Spectral gap of a quantum graph with eleven vertices and 14 wires

The wires are AD, AH, BC, BI, FH of length 1; AB, CG, DE, DF, EG, GK of length 2; AC, EH, FJ of length 4. The Hamiltonian is −d²/dx², with ψ continuous and outgoing slopes that add up to zero at each vertex, so λ₁ = 0. Bound the gap λ₂. How far does it rise when two vertices are merged?

Bounds are rounded outwards (lower ones down, upper ones up). Percentages and ratios come from the printed bounds.

Cutting BI, FJ or GK disconnects the graph, so rearrangement compares it only with an interval of the same length 29 (Nicaise): λ₂ ≥ π²/841 ≥ 0.0117.

From above, take ψ linear on each wire, with A = 0, B = −3, C = −3, D = 1, E = −1, F = 4, G = −4, H = 2, I = −3, J = 11, K = −5.

wire | ℓ | ∫ψ′² | ∫ψ | ∫ψ²
AB | 2 | 9/2 | −3 | 6
AC | 4 | 9/4 | −6 | 12
AD | 1 | 1 | 1/2 | 1/3
AH | 1 | 4 | 1 | 4/3
BC | 1 | 0 | −3 | 9
BI | 1 | 0 | −3 | 9
CG | 2 | 1/2 | −7 | 74/3
DE | 2 | 2 | 0 | 2/3
DF | 2 | 9/2 | 5 | 14
EG | 2 | 9/2 | −5 | 14
EH | 4 | 9/4 | 2 | 4
FH | 1 | 4 | 3 | 28/3
FJ | 4 | 49/4 | 30 | 724/3
GK | 2 | 1/2 | −9 | 122/3
all | 29 | 169/4 | 11/2 | 1159/3

With its mean removed, λ₂ ≤ (169/4)/(1159/3 − (11/2)²/29) = 14703/134081 ≤ 0.1097.

On all such functions, ∫ψ′² − 0.105∫ψ² has the diagonal (2.47, 2.36, 1.505, 1.825, 0.97, 1.505, 1.29, 2.04, 0.965, 0.11, 0.43) and the off-diagonals −1.0175 for ℓ = 1, −0.535 for ℓ = 2 and −0.32 for ℓ = 4. Of its pivots 2.47, 2.24, 0.937, 1.32, 0.754, 1.23, 0.468, −2.08, 0.568, 0.057, 0.036, one is negative, so these functions' gap exceeds 0.105. The rest of a general ψ vanishes at the vertices, adds its energy without a cross term, and costs at least π²/16. By Cauchy–Schwarz, 1/λ₂ ≤ 1/0.105 + 16/π², so λ₂ ≥ 0.08972. Dividing the wires into equal elements, the same two arguments give:

length | nodes | lower | upper | width/upper | time
1 | 26 | 0.09738 | 0.09836 | 1.0% | 3 ms
1/2 | 55 | 0.09751 | 0.09776 | 0.26% | 5 ms
1/4 | 113 | 0.097544 | 0.097605 | 0.062% | 10 ms
1/8 | 229 | 0.097552 | 0.097568 | 0.016% | 40 ms

On a wire of length ℓ, a solution of energy k² is fixed by its end values, which allows an exact count. The number of levels below k² is Σ⌊kℓ/π⌋ plus the number of negative Gaussian pivots of the vertex matrix with diagonal Σ cot kℓ and off-diagonals −1/sin kℓ.

Here every kℓ is below π, so only the pivots count.

k | pivots, A to K | count
0.31233 | 7.91, 7.21, 3.00, 4.26, 2.42, 3.94, 1.54, −6.55, 1.83, 0.158, 0.00029 | 1
0.31234 | 7.91, 7.21, 3.00, 4.26, 2.42, 3.94, 1.54, −6.56, 1.83, 0.158, −8.9×10⁻⁵ | 2

The count alone gives 0.0975500 ≤ λ₂ ≤ 0.0975563, and its lower bound is 8.3 times the first one. The elements' best lower bound is sharper, so in all 0.097552 ≤ λ₂ ≤ 0.0975563.

Merging is one constraint, so the new gap lies between λ₂ and λ₃. The same count gives λ₃ ≤ 0.2173, and is repeated for eight of the 55 pairs, starting where the trial ψ differs most.

merged | trial ψ at its vertices | new λ₂ ≥ | new λ₂ ≤ | change of midpoint
J with K | 11, −5 | 0.18497 | 0.18498 | +90%
D with J | 1, 11 | 0.14788 | 0.14789 | +52%
F with J | 4, 11 | 0.12777 | 0.12778 | +31%
D with G | 1, −4 | 0.11385 | 0.11386 | +17%
D with I | 1, −3 | 0.10441 | 0.10442 | +7.0%
E with H | −1, 2 | 0.10781 | 0.10782 | +11%
E with I | −1, −3 | 0.098441 | 0.098442 | +0.91%
D with H | 1, 2 | 0.099334 | 0.099335 | +1.8%

Among these, the largest rise is 90%, for J with K.